Free energy of the Ising model with couplings of both signs on the triangular lattice with third neighbours

The infinite triangular lattice with third neighbours has a site at each integer (x,y). Sites that differ by (1,0), (0,1) or (1,−1) share a bond of type 1, and those that differ by (2,0), (0,2) or (2,−2) share a bond of type 2. Each site has a spin + or −, and δᵢⱼ is 1 for equal spins and 0 otherwise. The Boltzmann weight has a factor (4/3)^δᵢⱼ for each bond of type 1 and (5/6)^δᵢⱼ for each bond of type 2. Up to a shift of the energy's zero, that is H = −ΣJσᵢσⱼ with βJ₁ = 0.144 and βJ₂ = −0.091. Z sums these weights on a box of N sites with free boundaries. Bound p = lim (ln Z)/N, which is −βf per site.

Bounds are rounded outwards (lower ones down, upper ones up). Gaps and percentages come from the printed numbers, unless stated otherwise.

The best product state found is uniform. By Gibbs–Bogoliubov, p is at least any state's entropy plus its mean log weight, here ln 2 + (3/2) ln(4/3) + (3/2) ln(5/6), so p ≥ 0.8511.

Order the sites by y, then x, and write the weight as a product of one factor W per site, which depends on that site and on a few earlier ones, its shield. Summing over the last site turns its W into a number R(shield), and so on backwards, so each site multiplies Z by between min R and max R. Moving a positive factor from some sites in one W to their translates in another leaves p unchanged, and can make R more even. Site 0 is the origin, and its shield is the first k of 1, 2, … = (−1,0), (−2,0), (1,−1), (0,−1), (2,−2), (0,−2), (2,−1), (3,−1), (3,−2), (−1,−1), (1,−2), (4,−2), (4,−1), (−3,0). Shield states are listed up to reversing all spins.

With nothing moved, only the sites that interact with site 0 matter.
W = (4/3)^(δ₀₁ + δ₀₃ + δ₀₄) · (5/6)^(δ₀₂ + δ₀₅ + δ₀₆). The 32 sums run from R(+++−+−) = 100/81 + 10/9 = 190/81 to R(+−++−−) = 64/27 + 125/216 = 637/216.
Hence 190/81 ≤ e^p ≤ 637/216, and 0.852 ≤ p ≤ 1.082.

At k = 6, move factors from 1,2 to 0,1; 3,5 to 0,3; 2,4 to 1,3 and 4,5 to 1,3.
W = (4/3)^(δ₀₁ + δ₀₃ + δ₀₄) · (5/6)^(δ₀₂ + δ₀₅ + δ₀₆) · (20/21)^(δ₀₁ + δ₀₃ − δ₁₂ − δ₃₅) · (32/33)^(2δ₁₃ − δ₂₄ − δ₄₅). The 32 sums run from R(+−+−−+) = 1.344 + 0.926 = 2.270 to R(++−+−−) = 1.604 + 1.003 = 2.607.
Hence, rounding outwards, 2.269 ≤ e^p ≤ 2.607, and 0.819 ≤ p ≤ 0.959.

Next, arbitrary moved factors are optimized for each side separately, the lower one by a local search. The upper bound is then the Markov entropy decomposition, which replaces the entropy per site by that of a site given its shield. Gaps are relative to Δ = p − 0.8512, the gain over uniformly random states, which is 0.0416 at the midpoint of the best bounds.
k | shield states | p ≥ | p ≤ | gap/Δ | time
6 | 32 | 0.864 | 0.919 | 132% | 0.1 s
7 | 64 | 0.867 | 0.916 | 118% | 0.1 s
8 | 128 | 0.870 | 0.914 | 106% | 0.1 s
9 | 256 | 0.874 | 0.910 | 87% | 0.2 s
10 | 512 | 0.876 | 0.906 | 72% | 0.4 s
11 | 1,024 | 0.887 | 0.899 | 29% | 0.5 s
12 | 2,048 | 0.8904 | 0.8952 | 12% | 2 s
13 | 4,096 | 0.8904 | 0.8952 | 12% | 6 s
14 | 8,192 | 0.8904 | 0.8952 | 12% | 24 s

Adding (1,−2) at k = 11 divides the gap by 2.5, while adding (−3,0) at k = 14 doesn't change it to the digits shown. The Bethe approximation, 0.8946, is not excluded by the bounds. At k = 10, the upper bound is 1.082 with nothing moved, no better with one-site factors, 0.908 with pairs, no better with triples and 0.906 with four-site factors, as with all factors. Leaving one site that doesn't interact with site 0 out of the k = 10 shield raises the unrounded upper bound by these shares of Δ: (2,−1) 1.3%, (3,−1) 14%, (3,−2) 5.9%, (−1,−1) 9.1%.

The local distribution that attains the k = 14 upper bound has, uncertified, ⟨δᵢⱼ⟩ = 0.576 on type 1 and ⟨δᵢⱼ⟩ = 0.462 on type 2, against 0.500 and 0.500 in the product state. With the weight (5/6)^(δᵢⱼ) changed to w^(δᵢⱼ), w = 25/33 gives p ≤ 0.7662 and w = 11/12 gives p ≤ 1.0311. As p is convex in ln w, with slope 3⟨δᵢⱼ⟩ on type 2, chords to p ≥ 0.8904 prove 0.434 ≤ ⟨δᵢⱼ⟩ ≤ 0.493, averaged over bonds of type 2.